An organic radical with 14 nuclei, in a field

An electron spin 1/2 has H = 400 Sᶻ + Σ A S·I (model values, MHz) with 2 × ¹H (I = 1/2, A = 5), 4 × ¹⁹F (I = 1/2, A = 4), 4 × ¹⁴N (I = 1, A = −30) and 4 × ¹H (I = 1/2, A = −40). Bound the lowest energy E at M = Sᶻ + Σ Iᶻ = −7/2, 1/2 and 13/2.

Bounds are rounded outwards (lower ones down, upper ones up), and the pieces' minima and the coefficients in Hψ/ψ are rounded down. Gains and percentages come from the printed bounds.

A star of bonds has no sign problem, so by Perron–Frobenius each group's total spin K is maximal in the lowest state, K = (1, 2, 4, 2). Give each a piece A S·K + βSᶻ − μm, with m = Sᶻ + Kᶻ. These sum to H − μM if Σβ = 400 + 3μ, and then E ≥ μM + the sum of their minima. Their lower Breit–Rabi levels are −A/4 − μm − ½√(A²(K+½)² + 2Aβm + β²), or AK/2 ± β/2 − μm in the stretched states m = ±(K+½). With μ = 0, β = (190, 210, 0, 0) gives E ≥ −97.565 − 109.075 − 60.000 − 40.000 = −306.64 at every M.

Barta's bound is E ≥ min Hψ/ψ for any ψ > 0, with the off-diagonal elements made negative. View a group as 2K qubits with n up, and take ψ = Π zⁿ. To the diagonal energy, flip-flops add −Σ|A|z(2K − n)/2 with the electron up, and −Σ|A|n/(2z) with it down.

M = −7/2. The basis state Sᶻ = −1/2, Kᶻ = (1, 2, −4, −2) gives E ≤ −(400 + 5×1 + 4×2 + 30×4 + 40×2)/2 = −306.5. With μ = −1.962 the minima are:
  A = 5, β = 202.714, at m = 1/2: −1.25 + 0.981 − ½√(7.5² + 1013.57 + 202.714²) ≥ −102.937
  A = 4, β = 216.3, at m = 3/2: −1 + 2.943 − ½√(10² + 2595.6 + 216.3²) ≥ −109.279
  A = −30, β = −15.8, at m = −9/2 (stretched): −60 + 7.9 − 8.829 ≥ −60.929
  A = −40, β = −9.1, at m = −5/2 (stretched): −40 + 4.55 − 4.905 ≥ −40.355
So E ≥ −102.937 − 109.279 − 60.929 − 40.355 + 6.867 = −306.633. With z = (31.79, 31.77, 0.8791, 0.9093), Hψ/ψ is at least:
  electron up, Σn = 5: −297.846 + 81.975n₁ + 65.54n₂ − 1.814n₃ − 1.814n₄, least at (0, 0, 5, 0): −306.916
  electron down, Σn = 6: −293.5 − 2.579n₁ − 2.063n₂ − 2.063n₃ − 1.995n₄, least at (2, 4, 0, 0): −306.91
So E ≥ −306.916 by Barta. Diagonalizing 100 states certifies [−306.565691, −306.565690], with ⟨Kᶻ⟩ ≈ (1.00, 2.00, −4.00, −2.00).

M = 1/2. The basis state Sᶻ = −1/2, Kᶻ = (1, 2, 0, −2) gives E ≤ −(400 + 5×1 + 4×2 + 40×2)/2 = −246.5. With μ = 12 the minima are:
  A = 5, β = 15, at m = 1/2: −1.25 − 6 − ½√(7.5² + 75 + 15²) ≥ −16.688
  A = 4, β = 14, at m = 3/2: −1 − 18 − ½√(10² + 168 + 14²) ≥ −29.771
  A = −30, β = 275, at m = −3/2: 7.5 + 18 − ½√(135² + 24750 + 275²) ≥ −146.692
  A = −40, β = 132, at m = −5/2 (stretched): −40 − 66 + 30 ≥ −76.000
So E ≥ −16.688 − 29.771 − 146.692 − 76.000 + 6 = −263.151. With z = (11.4, 14.5, 3.82, 2.24), Hψ/ψ is at least:
  electron up, Σn = 9: −517.1 + 31n₁ + 31n₂ + 42.3n₃ + 24.8n₄, least at (2, 3, 0, 4): −262.9
  electron down, Σn = 10: −293.5 − 2.72n₁ − 2.138n₂ + 11.073n₃ + 11.071n₄, least at (2, 4, 0, 4): −263.208
So E ≥ −263.208 by Barta. Diagonalizing 144 states certifies [−260.5819, −260.5818], with ⟨Kᶻ⟩ ≈ (1.00, 2.00, −0.74, −1.29).

M = 13/2. The basis state Sᶻ = −1/2, Kᶻ = (1, 2, 4, 0) gives E ≤ −(400 + 5×1 + 4×2 − 30×4)/2 = −146.5. With μ = 20 the minima are:
  A = 5, β = 14.3, at m = 1/2: −1.25 − 10 − ½√(7.5² + 71.5 + 14.3²) ≥ −20.364
  A = 4, β = 11.1, at m = 5/2 (stretched): 4 + 5.55 − 50 ≥ −40.450
  A = −30, β = 248.4, at m = 7/2: 7.5 − 70 − ½√(135² − 52164 + 248.4²) ≥ −145.813
  A = −40, β = 186.2, at m = 1/2: 10 − 10 − ½√(100² − 7448 + 186.2²) ≥ −96.466
So E ≥ −20.364 − 40.450 − 145.813 − 96.466 + 130 = −173.093. With z = (35.96, 45.2, 7.16, 5.62), Hψ/ψ is at least:
  electron up, Σn = 15: −1556.7 + 92.4n₁ + 92.4n₂ + 92.4n₃ + 92.4n₄, least at (2, 4, 8, 1): −170.7
  electron down, Σn = 16: −293.5 − 2.57n₁ − 2.045n₂ + 12.905n₃ + 16.441n₄, least at (2, 4, 8, 2): −170.698
So E ≥ −170.7 by Barta. Diagonalizing 29 states certifies [−167.3521, −167.3520], with ⟨Kᶻ⟩ ≈ (1.00, 2.00, 3.13, 0.80).

Each bound's distance from the upper end of E's enclosure, relative to that end's gain below the basis state. The last two bounds optimize a log ψ that is quadratic in the n's:
M | gain | pieces | Barta | quadratic, lower | quadratic, upper
−7/2 | 0.06569 | 102% | 533% | −306.565704 (0.021%) | −306.565689 (<0.01%)
1/2 | 14.0818 | 18% | 19% | −260.73 (1.1%) | −260.5812 (<0.01%)
13/2 | 20.852 | 28% | 16% | −167.59 (1.1%) | −167.3505 (<0.01%)